Bounds along a uniform stretch of Li₂H⁵⁺ (isosceles triangle with apex angle 120°)

Two electrons move in the continuum around fixed nuclei: Li(1) and H are each a distance R from Li(2), at an angle of 120°. In atomic units Ĥ = h₁ + h₂ + 1/r₁₂ + 13.7320…/R, with h = −∇²/2 − 3/r_Li(1) − 3/r_Li(2) − 1/r_H, and the last term of Ĥ is the Coulomb energy among the centres. The point group is Cs, with Li(1) at (0.65, 0, 0)R, Li(2) at (−0.33, −0.19, 0)R and H at (−0.98, 0.57, 0)R. Enclose the lowest singlet and triplet at R = 0.6, 1 and 2, and the two-electron levels between those sizes.

Bounds are rounded outwards (lower ones down, upper ones up), with a²L rounded down and the tangents' coefficients up. Gaps come from the printed numbers.

Certified lower bounds on the lowest few levels of h are:

R | 1a′ | 2a′ | 3a′ | 4a′ | 1a″
0.6 | −11.725 | −7.223 | −5.162 | −4.169 | −4.898
1 | −9.005 | −7.112 | −4.411 | −3.626 | −4.150
2 | −6.560 | −6.285 | −3.214 | −3.161 | −3.048

The electrons' repulsion is positive, so filling those levels gives a lower bound, called bare. Bazley's bound restores part of the repulsion, by the Cauchy–Schwarz inequality 1/r₁₂ ≥ (Q r₁₂ Q)⁻¹ on a set Q of orbital pairs. Correlated Gaussians give the upper bound. If that lies below Bazley's bound ρ on the next level of the same symmetry (or a later one, if several are treated together), their residual, weighted by the inverse kinetic energy, gives a third lower bound (Temple and Lehmann). The lowest singlet has no node and so is totally symmetric, while for other spins the lower bounds are taken over every symmetry and Gaussians are tried in the likeliest. The leading configurations' weights are uncertified. These first tables omit the Coulomb energy among the centres, and give in brackets the gap to the upper bound as a share of the trial function's mean electron repulsion W.

R | lowest singlet found | W | bare | Bazley | ρ | best enclosure
0.6 | ¹A′ (1a′)² 99% | 1.894 | −23.450 | −21.583 (6.7%) | −17.161 | [−21.4553871, −21.4553395] (0.0025%)
1 | ¹A′ (1a′)² 97% | 1.368 | −18.010 | −16.604 (6.3%) | −14.46 | [−16.518418, −16.518313] (0.0077%)
2 | ¹A′ 1a′ 2a′ 49%, (1a′)² 36% | 0.542 | −13.120 | −12.365 (6.8%) | −11.445 | [−12.3281075, −12.3280233] (0.016%)

R | lowest triplet found | W | bare | Bazley | ρ | best enclosure
0.6 | ³A′ 1a′ 2a′ over 99% | 1.198 | −18.948 | −17.746 (2.2%) | −15.844 | [−17.720369, −17.720100] (0.022%)
1 | ³A′ 1a′ 2a′ over 99% | 0.932 | −16.117 | −15.185 (2.6%) | −12.59 | [−15.1610429, −15.1609713] (0.0077%)
2 | ³A′ 1a′ 2a′ over 99% | 0.511 | −12.845 | −12.331 (6.7%) | −9.15 | [−12.2967382, −12.2967259] (0.0024%)

R | triplet − singlet with Bazley's bounds | with the best
0.6 | [3.7093395, 3.862900] | [3.7349705, 3.7352871]
1 | [1.333313, 1.4430287] | [1.3572701, 1.3574467]
2 | [−0.0029767, 0.0682741] | [0.0312851, 0.0313816]

Scaling lengths by R turns R²Ĥ into a kinetic energy plus R times a fixed potential, so for the total energy R²E is concave. At each size a, adding the centres' unrounded energy gives totals L ≤ E ≤ U. Chords of a²L bound R²E from below, and the trial function, of kinetic energy T, gives the tangent a²T + a(U − T)R from above. U is raised by 0.0001, which covers the rounding of T for R ≥ a/2.

a | singlet [L, U] | T | a²L | tangent | halfway to the next size
0.6 | [1.4313, 1.4316] | 10.7880 | 0.5152 | 3.8837 − 5.6138R | E(0.8) ∈ [−1.78, −0.95]
1 | [−2.7864, −2.7861] | 8.0782 | −2.7864 | 8.0782 − 10.8643R | E(1.5) ∈ [−5.5, −3.6]
2 | [−5.4621, −5.4618] | 8.7533 | −21.8484 | 35.0132 − 28.4302R | —

a | triplet [L, U] | T | a²L | tangent | halfway to the next size
0.6 | [5.1663, 5.1668] | 12.5038 | 1.8598 | 4.5014 − 4.4022R | E(0.8) ∈ [0.3, 1.5]
1 | [−1.4290, −1.4288] | 10.4011 | −1.4290 | 10.4011 − 11.8299R | E(1.5) ∈ [−5.2, −3.2]
2 | [−5.4308, −5.4306] | 9.0202 | −21.7232 | 36.0808 − 28.9016R | —